4 + 4 unequal charges on the sphere S² with the logarithmic repulsion −ln r

8 classical particles lie on the unit sphere in ℝ³: 4 of kind A with charge q = 1 and 4 of kind B with charge q = 2. A pair at chord distance r has the energy qq′ times −ln r. Enclose the lowest total energy E₀.

Bounds are rounded outwards (lower ones down, upper ones up). Unless stated otherwise, gaps come from the printed bounds, and shares of the gap are rounded so that they add up.

With t = x·y = 1 − r²/2, two unit charges have f(t) = −½ ln(2 − 2t). The zonal polynomials of S² are P₁ = t, P₂ = (3t² − 1)/2, P₃ = (5t³ − 3t)/2, P₄ = (35t⁴ − 30t² + 3)/8, … By the addition theorem, Σ_ij z_i z_j P_k(t_ij) ≥ 0 for any weights z.

First take z = q. Then any h = Σ c_k P_k ≤ f with c₁, c₂, … ≥ 0 gives E₀ ≥ [144c₀ − 20h(1)]/2, as Σq = 12 and Σq² = 20. That is the Delsarte–Yudin problem for M = 36/5 ≈ 7.2 equal particles. If their low multipoles vanished, a particle's partners would have Σ t^j = M⟨t^j⟩ − 1, with the uniform average ⟨t^j⟩, that is −1, 1.4, −1, 0.44, … The best h of degree m touches f at the nodes t of their Gauss or Radau rule, with weights w, and proves 10 Σ w f. The table uses the unrounded t and w.
m | t (w) | f(t) | lower bound
1 | −5/31 (6.2) | −0.4213 | −26.13
2 | −1 (1.37), 1/13 (4.83) | −0.6931, −0.3066 | −24.309
3 | −0.784 (2.11), 0.159 (4.09) | −0.6361, −0.2598 | −24.034

A single h touches f at the same t for all pairs, whatever their charges. Instead give pairs of the kinds a and b their own h_ab = c_ab + Σ G_k[a, b] P_k ≤ f. If the matrices G_k are positive semidefinite, each multipole term T_k = ½ Σ_ij q_i q_j G_k[a_i, a_j] P_k(t_ij) is nonnegative, and E is a constant plus Σ_pairs qq′(f − h_ab) + Σ T_k. A certificate of degree 3, checked in interval arithmetic, is
h_AA = −0.24725 + 0.6198 P₁ + 0.229 P₂ + 0.0781 P₃
h_AB = −0.2608 + 0.5718 P₁ + 0.1757 P₂ + 0.0406 P₃
h_BB = −0.27925 + 0.5276 P₁ + 0.1349 P₂ + 0.0212 P₃
The G_k pass an exact positivity test, with determinants 5.1×10⁻⁵, 2.2×10⁻⁵, 7.4×10⁻⁶. The constant is qq′c_ab for each pair, less ½q² Σ_k G_k[a, a] for each particle:
E₀ ≥ 6 × (−0.24725) + 32 × (−0.2608) + 24 × (−0.27925) − 2 × 0.9269 − 8 × 0.6837 = −23.8545.

Semidefinite programs give the best certificates. The middle columns are the dual optimum's nearest shell with at least 0.05 partners, as t (partners), and are uncertified.
degree | A around A | A around B | B around B | lower bound | seconds
1 | −0.025 (3) | −0.127 (4) | −0.24 (3) | −26.06 | 0.07
2 | 0.289 (2.91) | 0.127 (2.71) | −0.063 (2.68) | −24.203 | 0.1
3 | 0.489 (1.68) | 0.224 (2.52) | −0.052 (2.41) | −23.8513 | 0.1
4 | 0.484 (1.73) | 0.225 (2.49) | −0.049 (2.42) | −23.8512 | 0.2
7 | 0.473 (1.49) | 0.225 (2.68) | −0.025 (2.15) | −23.84472 | 0.2
14 | 0.474 (1.44) | 0.225 (2.72) | −0.026 (2.12) | −23.84448 | 0.6

The best of 800 numerical descents (point group D2d) has its nearest pairs in these ranges (up to four in a row).
pairs | t (partners) | energy of all such pairs
A around A | 0.47 (1), −0.73 (2) | −2.548334
A around B | 0.27 to 0.22 (3), −0.72 (1) | −9.957569
B around B | −0.07 (2), −0.86 (1) | −11.334666
So −23.84448 ≤ E₀ ≤ −23.84056. Relative to the correlation energy (the 11.87 saved over random positions), the gap is 1.6% with a single h of degree 3, and with matrices 19% at degree 1, 3.1% at 2, 0.090% at 3, 0.090% at 4, 0.035% at 7 and 0.033% at 14.

From unrounded values, the last gap comes from f − h on AB pairs (41%), f − h on BB pairs (25%), f − h on AA pairs (12%), T₁₀ (8%) and other terms, each no larger (14% in all). In the degree-14 certificate, the top eigenvectors of G₁, G₂, …, times the charges, weight a B 1.83, 1.48, 0.94, −0.04 times as much as an A, against the charge ratio 2.